Two-electron density-matrix bounds for TlS at 4.1 Å, (9e, 8o)

The bond is stretched from 2.40 to 4.1 Å. H is the Coulomb Hamiltonian of 9 electrons in the 8 natural orbitals of a ²B₁ CASSCF/def2-SVP (core potential on Tl) solution, with 14 inner orbitals (7 a₁, 1 a₂, 3 b₁, 3 b₂) kept full. This finite model is defined by its integrals in double precision, and its lower bounds say nothing about the continuum.

Orbitals (C2v labels; main atomic weights; outer means beyond the valence shells):
1 (a₁): Tl 6sσ
2 (b₂): S 3pπ
3 (a₁): S 3sσ
4 (a₁): σ; S 3p 65%, Tl 6p 34%
5 (b₁): S 3pπ
6 (a₁): σ*; Tl 6p 64%, S 3p 34%
7 (b₂), 8 (b₁): outer S dπ

The determinant Φ with occupations |22221000⟩ and unpaired spins up lies at −568.8421 hartree. E is H's lowest doublet eigenvalue, in millihartree (mEh) from there, and −E will be called the correlation energy. How closely does each positivity condition bound E, and what does it forbid?

Energy bounds are rounded outwards (lower ones down, upper ones up). The gaps and percentages that follow come from the printed numbers, and are rounded down where marked ≥.

⟨H⟩ is linear in the one- and two-electron density matrices (the moments), so its minimum under conditions that every state obeys is a lower bound, here certified in interval arithmetic. The minimizing moments are called the optimum. With annihilators a, occupations n = a†a and their total N, ⟨B†B⟩ ≥ 0 for any linear combination B of monomials aa (D), a†a† (Q) or a†a (G). For aaa (T1) or a†aa (T2), the three-electron terms cancel in ⟨B†B + BB†⟩ ≥ 0. With S_z = S = 1/2, the sum rules are ⟨X(N↑ − 5)⟩ = ⟨X(N↓ − 4)⟩ = ⟨XS₊⟩ = 0 for X = 1 or a†a. They fix 10 ↑↑, 20 ↑↓ and 6 ↓↓ electron pairs, and 3, 12 and 6 hole pairs. The 876 distinct moments fill blocks of these sizes.
operators | A₁ | A₂ | B₁ | B₂
D, Q, ΔS_z = 0 | 24 | 8 | 16 | 16
D, Q, ΔS_z = ±1 | 8 | 4 | 8 | 8
G, ΔS_z = 0 | 48 | 16 | 32 | 32
G, ΔS_z = ±1 | 24 | 8 | 16 | 16
T1, ΔS_z = ±1/2 | 64 | 48 | 56 | 56
T1, ΔS_z = ±3/2 | 12 | 16 | 14 | 14
T2, ΔS_z = ±1/2 | 224 | 144 | 184 | 184
T2, ΔS_z = ±3/2 | 64 | 48 | 56 | 56

H couples Φ by V = 105 mEh to a function with occupations |22201200⟩ that lies Δ = 232 above it, so those two alone reach about Δ/2 − √(V² + Δ²/4) = −40. Full CI (588 ²B₁ functions) gives a state Ψ with the leading weights |22221000⟩ 0.775, |22201200⟩ 0.118, |22211100⟩ 0.092, |22112001⟩ 0.0032, |21121110⟩ 0.0028, |22120101⟩ 0.0021 and occupations 1.998, 1.991, 1.987, 1.664, 1.000, 0.339, 0.010, 0.010. Another doublet lies only about 12 mEh higher, so an optimum may resemble a mixture of states more than Ψ. Ψ proves E ≤ −72.084 and is numerically exact, so a lower bound's gap to that is its own slack. Among cheaper upper bounds, CISD (73 functions) gives −66.6, CISDT (240 functions) gives −70.71 and CISDTQ (462 functions) gives −72.059, with excitations counted by orbital occupations.

In the ladder, Pauli caps each spin orbital at one electron. An eigenvalue is the least value of a condition's mean square over B with coefficients of norm 1, and the last column has those below −10⁻⁵ of the next two conditions, at each optimum.
conditions | E ≥ | gap | gap over −E | seconds | eigenvalues
D | −5223 | 5150.916 | 7146% | 0.3 | Q −3.5, G −16
D+Pauli | −2798 | 2725.916 | 3782% | 0.3 | Q −1.0, G −6.0
DQ | −222.1 | 150.016 | 208% | 0.4 | G −0.55, T1 −0.23
DG | −110.4 | 38.316 | 53% | 0.5 | Q −0.11, T1 −0.11
DQG | −90.58 | 18.496 | 26% | 0.6 | T1 −0.015, T2 −0.018
DQG+T1 | −80.96 | 8.876 | 12% | 1 | T2 −0.0047
DQG+T2 | −72.452 | 0.368 | 0.51% | 6.8 | T1 −0.00075
DQG+T1+T2 | −72.371 | 0.287 | 0.40% | 7.2 | –

D alone lets orbital 1 [Tl 6sσ] hold 4.45 electrons, and Pauli closes 47% of the D gap.

The D+Pauli optimum violates Q, for example on orbital 1 [Tl 6sσ]. For B = a†₁↑a†₁↓, B†B = (1−n₁↑)(1−n₁↓) = 1 − n₁↑ − n₁↓ + n₁↑n₁↓ has the mean 0.001 in Ψ, but −0.972 in that optimum. In all, Q closes 94% of the D+Pauli gap. Imposing this inequality alone gives E ≥ −2494, or 12% of the gain from Q.

The DQ optimum violates G, for example on orbitals 4 [σ] and 6 [σ*]. Take B₁ = a†₆↑a₄↓ and B₂ = a†₄↑a₆↓.
rounded mean of | Ψ | DQ
B₁†B₁ = n₄↓(1−n₆↑) = n₄↓ − n₄↓n₆↑ | 0.783 | 0.356
B₂†B₂ = (1−n₄↑)n₆↓ = n₆↓ − n₄↑n₆↓ | 0.120 | 0.083
B₁†B₂ = a†₄↓a₆↑a†₄↑a₆↓ = −a†₄↑a†₄↓a₆↓a₆↑ | 0.303 | 0.286
In the last column the cross term's size exceeds the Cauchy–Schwarz limit √(0.356×0.083) = 0.172. For B = B₁ − B₂, ⟨B†B⟩ = 0.356 + 0.083 − 2×0.286 = −0.133, against 0.297 in Ψ. In all, G closes 88% of the DQ gap. Imposing this 2×2 block alone gives E ≥ −220.5, or 1.2% of the gain from G. All of G on these 2 orbitals gives E ≥ −219.7, or 1.8% of that gain.

The DG optimum violates Q, for example on orbitals 2, 5 [S 3pπ]. Take B₁ = a†₂↑a†₂↓ and B₂ = a†₅↑a†₅↓.
rounded mean of | Ψ | DG
B₁†B₁ = (1−n₂↑)(1−n₂↓) = 1 − n₂↑ − n₂↓ + n₂↑n₂↓ | 0.002 | 0.008
B₂†B₂ = (1−n₅↑)(1−n₅↓) = 1 − n₅↑ − n₅↓ + n₅↑n₅↓ | 0.004 | −0.003
B₁†B₂ = a₂↓a₂↑a†₅↑a†₅↓ = a†₅↑a†₅↓a₂↓a₂↑ | 0.000 | −0.052
The last column's −0.003 for B₂ is already impossible, and the cross term makes it worse. For B = B₁ + B₂, ⟨B†B⟩ = 0.008 − 0.003 − 2×0.052 = −0.099, against 0.006 in Ψ. In all, Q closes 52% of the DG gap. Imposing this 2×2 block alone gives E ≥ −108.8, or 8.1% of the gain from Q. All of Q on these 2 orbitals gives E ≥ −108.7, or 8.6% of that gain.

The DQG optimum violates T1, for example on orbitals 2 [S 3pπ], 4 [σ], 6 [σ*] and 7 [outer S dπ]. Take B₁ = a₇↑a₆↑a₂↓ and B₂ = a₇↑a₄↓a₂↑ (braces are anticommutators).
rounded mean of | Ψ | DQG
{B₁†, B₁} = n₂↓n₆↑n₇↑ + (1−n₂↓)(1−n₆↑)(1−n₇↑) = 1 − n₂↓ − n₆↑ − n₇↑ + n₂↓n₆↑ + n₂↓n₇↑ + n₆↑n₇↑ | 0.002 | 0.161
{B₂†, B₂} = n₂↑n₄↓n₇↑ + (1−n₂↑)(1−n₄↓)(1−n₇↑) | 0.001 | 0.023
{B₁†, B₂} = [n₇↑ + (1−n₇↑)]a†₂↓a†₆↑a₄↓a₂↑ = a†₂↓a†₆↑a₄↓a₂↑ | 0.000 | −0.068
In the last column the cross term's size exceeds the Cauchy–Schwarz limit √(0.161×0.023) = 0.061. For B = B₁ + 2B₂, ⟨B†B + BB†⟩ = 0.161 + 4×0.023 − 4×0.068 = −0.019, against 0.006 in Ψ. In all, T1 closes 52% of the DQG gap. Imposing this 2×2 block alone gives E ≥ −90.48, or 1.0% of the gain from T1. All of T1 on these 4 orbitals gives E ≥ −90.20, or 4.0% of that gain.

The DQG optimum violates T2, for example on orbitals 2 [S 3pπ] and 7, 8 [outer S dπ]. For B = a†₈↑a₇↑a₂↑, {B†, B} = n₂↑n₇↑(1−n₈↑) + (1−n₂↑)(1−n₇↑)n₈↑ = n₈↑ + n₂↑n₇↑ − n₂↑n₈↑ − n₇↑n₈↑ has the mean 0.001 in Ψ, but −0.006 in that optimum. In all, T2 closes 98% of the DQG gap. Imposing this inequality alone gives E ≥ −90.02, or 3.1% of the gain from T2. All of T2 on these 3 orbitals gives E ≥ −89.32, or 7.0% of that gain.

The DQG+T1 optimum violates T2, for example on orbitals 2 [S 3pπ] and 7, 8 [outer S dπ]. Take B₁ = a†₇↓a₈↓a₂↑ and B₂ = a†₈↑a₇↑a₂↑.
rounded mean of | Ψ | DQG+T1
{B₁†, B₁} = n₂↑(1−n₇↓)n₈↓ + (1−n₂↑)n₇↓(1−n₈↓) = n₇↓ − n₂↑n₇↓ + n₂↑n₈↓ − n₇↓n₈↓ | 0.0040 | 0.0057
{B₂†, B₂} = n₂↑n₇↑(1−n₈↑) + (1−n₂↑)(1−n₇↑)n₈↑ | 0.0013 | −0.0002
{B₁†, B₂} = [n₂↑ + (1−n₂↑)]a†₈↑a†₈↓a₇↓a₇↑ = a†₈↑a†₈↓a₇↓a₇↑ | 0.0009 | 0.0030
The last column's −0.0002 for B₂ is already impossible, and the cross term makes it worse. For B = B₁ − 2B₂, ⟨B†B + BB†⟩ = 0.0057 − 4×0.0002 − 4×0.0030 = −0.0071, against 0.0056 in Ψ. In all, T2 closes 97% of the DQG+T1 gap. Imposing this 2×2 block alone gives E ≥ −80.79, or 2.0% of the gain from T2. All of T2 on these 3 orbitals gives E ≥ −80.46, or 5.8% of that gain.

The optima's moments, here and above, are uncertified. In this selection, n with no arrow counts both spins, and S is an orbital's spin.
rounded mean of | Ψ | DQG+T1+T2 | DQG+T1 | DQG | DQ
n₁ | 1.998 | 1.998 | 1.994 | 1.996 | 1.903
n₂ | 1.991 | 1.988 | 1.863 | 1.755 | 1.674
n₃ | 1.987 | 1.987 | 1.982 | 1.979 | 1.876
n₄ | 1.664 | 1.663 | 1.648 | 1.635 | 1.301
n₅ | 1.000 | 1.003 | 1.117 | 1.225 | 1.478
n₆ | 0.339 | 0.341 | 0.371 | 0.374 | 0.634
n₇ | 0.010 | 0.010 | 0.013 | 0.019 | 0.065
n₈ | 0.010 | 0.010 | 0.013 | 0.017 | 0.070
a†₆↑a†₆↓a₄↓a₄↑ | −0.303 | −0.303 | −0.295 | −0.299 | −0.286
a†₇↑a†₇↓a₂↓a₂↑ | −0.042 | −0.042 | −0.046 | −0.050 | −0.151
a†₆↑a†₆↓a₁↓a₁↑ | −0.026 | −0.026 | −0.035 | −0.032 | −0.017
S₅·S₆ | −0.047 | −0.048 | −0.043 | −0.040 | −0.090
S₄·S₅ | −0.046 | −0.046 | −0.044 | −0.043 | −0.089

So −72.371 ≤ E ≤ −72.084. CISD provably holds at least 66.6/90.58 ≥ 73.5% of the correlation energy by DQG, and 66.6/72.371 ≥ 92.0% by DQG+T1+T2.